Local energies of the spin-1 XXZ comb with biquadratic exchange

Each cell n ∈ ℤ has spins aₙ and bₙ of length 1 (ħ = 1), and

H = Σₙ [aˣₙaˣₙ₊₁ + aʸₙaʸₙ₊₁ + 0.25 aᶻₙaᶻₙ₊₁ − (aˣₙbˣₙ + aʸₙbʸₙ) − 0.25 aᶻₙbᶻₙ − 0.5 (aₙ·aₙ₊₁)²].

Bound the ground-state energy per cell, e, by Barta's inequality with Jastrow functions.

Bounds are rounded outwards (lower ones down, upper ones and ⟨H⟩ up). Gaps come from the printed bounds.

Turning a₁, b₁, a₃, b₃, … by π about z leaves no positive off-diagonal element. The ground state is then nonnegative, so for any ψ > 0, e is an average of the local energy Hψ/ψ per cell over configurations, and at least its minimum. For spins of length s and z component m, put ψ = φ Π √binomial(2s, s + m). A step from m to m ± 1 then contributes s ∓ m in place of a square root. A pattern lists the sites in the order a₁, b₁, a₂, … and repeats. In patterns, +, 0 and − are m = 1, 0 and −1.

For φ = 1 the local energy is −0.5 on ++, −1.25 on +0, −2 on +−, −3.5 on 0+, −5.75 on ++−+, −6.125 on +0−+ and −6.5 on +−−+, and a search of all patterns finds nothing lower than −6.5.

For φ = Πₙ u^((aᶻₙ)² + (bᶻₙ)²), lowering aᶻₙ and raising aᶻₙ₊₁ multiplies φ by u^(−2aᶻₙ + 2aᶻₙ₊₁ + 2); lowering aᶻₙ and raising bᶻₙ, by u^(−2aᶻₙ + 2bᶻₙ + 2); lowering aᶻₙ twice and raising aᶻₙ₊₁ twice, by 1 (with the values before the move).

pattern | local energy | at u = 5/4
++ | −0.5 | −0.5000
+0 | −1.25 | −1.2500
+− | −2u⁻² | −1.2800
0+ | −2 − 1.5u² | −4.3438
00 | −1 − 2.5u² | −4.90625
+0−+ | −2.125 − 4u⁻² | −4.6850
+−−+ | −1.5 − 5u⁻² | −4.7000

Each piece of the local energy depends on at most three consecutive spins, so a configuration is a path through overlapping words, and the lowest is a cycle. The table shows a few, including the lowest from a search of them all, the pattern 00, so e ≥ −4.90625.

For φ = Πₙ u^((aᶻₙ)²) v^(aᶻₙbᶻₙ) w^((bᶻₙ)²) t^(bᶻₙaᶻₙ₊₁), lowering aᶻₙ and raising aᶻₙ₊₁ multiplies φ by u^(−2aᶻₙ + 2aᶻₙ₊₁ + 2) v^(−bᶻₙ + bᶻₙ₊₁) t^(−bᶻₙ₋₁ + bᶻₙ); lowering aᶻₙ and raising bᶻₙ, by u^(−2aᶻₙ + 1) v^(aᶻₙ − bᶻₙ − 1) w^(2bᶻₙ + 1) t^(−bᶻₙ₋₁ + aᶻₙ₊₁); lowering aᶻₙ twice and raising aᶻₙ₊₁ twice, by v^(−2bᶻₙ + 2bᶻₙ₊₁) t^(−2bᶻₙ₋₁ + 2bᶻₙ).

pattern | local energy | at u = 16/13, v = 23/22, w = 14/13, t = 21/19
++ | −0.5 | −0.5000
+0 | −0.25 − u⁻¹wt | −1.2171
+− | −2u⁻¹vw⁻¹t² | −1.9271
0+ | −1 − uw⁻¹t − 1.5u² | −4.5353
00 | −1 − uv⁻¹w − 1.5u² | −4.54001
+0−0 | −1.75 − 3u⁻² − u⁻¹wt⁻¹ | −4.5221

With words of five spins, the search finds no cycle below the pattern 00, so e ≥ −4.5401.

A matrix-product state of bond dimension 32 gives e ≤ −3.319. Each row below optimizes one factor for every product of z components of its type and of even degree. Distances count places in the order above. The factors printed above were simplified, so a row of the same type can do better. A gap is the distance to −3.319 as a fraction of that bound's depth below the infinite-temperature energy of −2/3.

products | factors | e ≥ | gap | some lowest patterns | ⟨H⟩ in ψ | time
one site | 2 | −4.795 | 56% | 00, +−−+ | −2.915 | 0.01 s
pairs, distance ≤ 1 | 4 | −4.529 | 46% | 0+, 00, +0−0 | −2.898 | 0.02 s
pairs, distance ≤ 2 | 6 | −3.966 | 24% | 00, ++−−, +−−+ | −3.171 | 0.07 s
pairs, distance ≤ 3 | 8 | −3.958 | 24% | 00, ++−−, +−−+ | −3.175 | 0.4 s
degree ≤ 4, distance ≤ 1 | 6 | −4.529 | 46% | 0+, 00, ++−+ | −2.897 | 0.03 s
degree ≤ 4, distance ≤ 2 | 16 | −3.576 | 9.7% | 00, ++−−, 0+0− | −3.211 | 0.2 s

So local energies and that state give −3.576 ≤ e ≤ −3.319. The lower bound comes from the optimized factors of the row “degree ≤ 4, distance ≤ 2”, by a separate certificate that is not printed. For comparison, locally translation-invariant density matrices on six spins give e ≥ −3.404 (1 s), a gap of 0.085, which is 3.0 times narrower than the 0.257 of local energies. Altogether, with those density matrices, −3.404 ≤ e ≤ −3.319.